Consistent marginals for a spin-½ chain of period two with XYY, ZZ and Z terms

Each cell n ∈ ℤ has two spins ½, with Pauli matrices (Xₙ, Yₙ, Zₙ) and (X′ₙ, Y′ₙ, Z′ₙ), and

H = Σₙ [−X′ₙYₙ₊₁Y′ₙ₊₁ − Z′ₙZₙ₊₁ + 0.75 Z′ₙ].

Bound the ground-state energy per cell, e, by requiring a cluster's density matrix to look translation invariant.

Gaps and percentages come from the printed, rounded numbers, unless stated otherwise.

On the consecutive sites 1′, 2, 2′, 3 (written 1′…3), sharing each term equally among its copies gives

K = −X′₁Y₂Y′₂ − (1/2) (Z′₁Z₂ + Z′₂Z₃) + (3/8) (Z′₁ + Z′₂),

whose translates add up to H. The lowest of the 16 levels of K is −(2 + √41)/4 ≈ −2.1008. So e ≥ −2.101 (bounds are verified and rounded outwards). Averaged over translations, the true state has the same reduced density matrix (marginal) on sites 1′, 2 and on 2′, 3, and minimizing ⟨K⟩ under that condition raises the bound to −1.953. To see what matters, each row below requires one more operator to have the same mean on all its copies in the cluster. Each was picked for its gain and simplicity, from up to 13 tried at that step.

operator | copies' means in the previous optimal density matrix | e ≥ | part of the full gain so far
Z′ₙZₙ₊₁ | 1.00, 0.78 | −2.016 | 57%
Zₙ | −0.75, −1.00 | −1.955 | 99%

The multipliers of these conditions add terms that cancel between translates. Rounded, they give the certificate

K′ = −X′₁Y₂Y′₂ + 0.26 Z′₁Z₂ − 1.26 Z′₂Z₃ + 0.375 Z′₁ + 0.375 Z′₂ + 0.33 Z₂ − 0.33 Z₃.

The lowest of the 16 levels of K′ is −1.9556. So e ≥ −1.956. The last row's −1.955 uses the multipliers before rounding, and the full −1.953 uses all the conditions, in separate certificates.

On sites 1′…3′, equal shares give −2.0538, and equal marginals on 1′, 2, 2′ and on 2′, 3, 3′ give −1.930807.

operator | copies' means in the previous optimal density matrix | e ≥ | part of the full gain so far | lost if only this row is dropped (from unrounded values)
Z′ₙ | −0.93, −0.66, −0.73 | −1.9880 | 53% | 29%
Z′ₙZₙ₊₁ | 1.000, 0.942 | −1.9661 | 71% | 34%
X′ₙYₙ₊₁Y′ₙ₊₁ | 0.25, 0.54 | −1.9385 | 94% | 0.2%
Y′ₙXₙ₊₁Y′ₙ₊₁ | 0.333, 0.381 | −1.9328 | 98% | 5%

Rounded, the multipliers of these conditions give

K″ = −0.5 X′₁Y₂Y′₂ − 0.5 X′₂Y₃Y′₃ − Z′₂Z₃ + 0.75 Z′₂ − 0.25 Y′₁X₂Y′₂ + 0.25 Y′₂X₃Y′₃.

The lowest of the 32 levels of K″ is −1.94041. The lowest is a root of 256λ⁴ − 1248λ² − 256λ + 573. So e ≥ −1.9405. The last row's −1.9328 uses the multipliers before rounding, and the full −1.930807 uses all the conditions, in separate certificates.

Matrix-product states of bond dimension χ give e ≤ −1.93062 (χ = 2) and −1.930723 (χ = 4 to 32). The best product state found has −1.750000, so the correlation energy is about 0.180723. The table's three lower bounds impose no condition, equal means for the terms of H, and equal marginals. The gap from the third to −1.930723 is given relative to the correlation energy.

best cluster tried of each length | states | no condition | terms of H | marginals | gap | time
1′, 2, 2′ | 8 | −2.25 | −2.25 | −2.25 | 177% | 0.3 s
1′…3 | 16 | −2.101 | −2.016 | −1.953 | 12% | 0.01 s
1′…3′ | 32 | −2.0538 | −1.9385 | −1.930807 | 0.046% | 0.02 s
1′…4 | 64 | −2.010 | −1.9362 | −1.930746 | 0.013% | 0.04 s
1…4 | 128 | −2.010 | −1.9362 | −1.930746 | 0.013% | 0.2 s
1…4′ | 256 | −2.009 | −1.93441 | −1.930746 | 0.013% | 3 s

Hence −1.930746 ≤ e ≤ −1.930723. The lower bound comes from the marginals on sites 1′…4, by a separate certificate that is not printed. On sites 1…4′, operators outside H close 99% of the gap left at −1.93441.

uncertified mean | optimum on 4 spins | on 8 | trial state
X′ₙYₙ₊₁Y′ₙ₊₁ | 0.405 | 0.330 | 0.330
Z′ₙZₙ₊₁ | 0.910 | 0.940 | 0.940
Z′ₙ | −0.850 | −0.880 | −0.881
Zₙ | −0.910 | −0.940 | −0.940

The optimum has entropy 0.27 bits on sites 1′…3 but 0.52 on 1′, 2, a drop that no translation-invariant state can have. On 1…4′ the drop is 0.19 bits.

With coefficient g on O = Z′ₙ, equal marginals within sites 1…4 and freshly optimized trial states with χ ≤ 16 give:

g | e ≥ | e ≤ | product state | gap | ⟨O⟩ at the optimum | in the trial state
0.375 | −1.61343 | −1.61331 | −1.37500 | 0.050% | −0.803 | −0.804
0.75 | −1.930746 | −1.930723 | −1.750000 | 0.013% | −0.880 | −0.881
1.125 | −2.269343 | −2.269336 | −2.125000 | 0.0048% | −0.921 | −0.921
1.5 | −2.619674 | −2.619671 | −2.500000 | 0.0025% | −0.945 | −0.945
2.25 | −3.338770 | −3.338769 | −3.250000 | 0.0011% | −0.969 | −0.969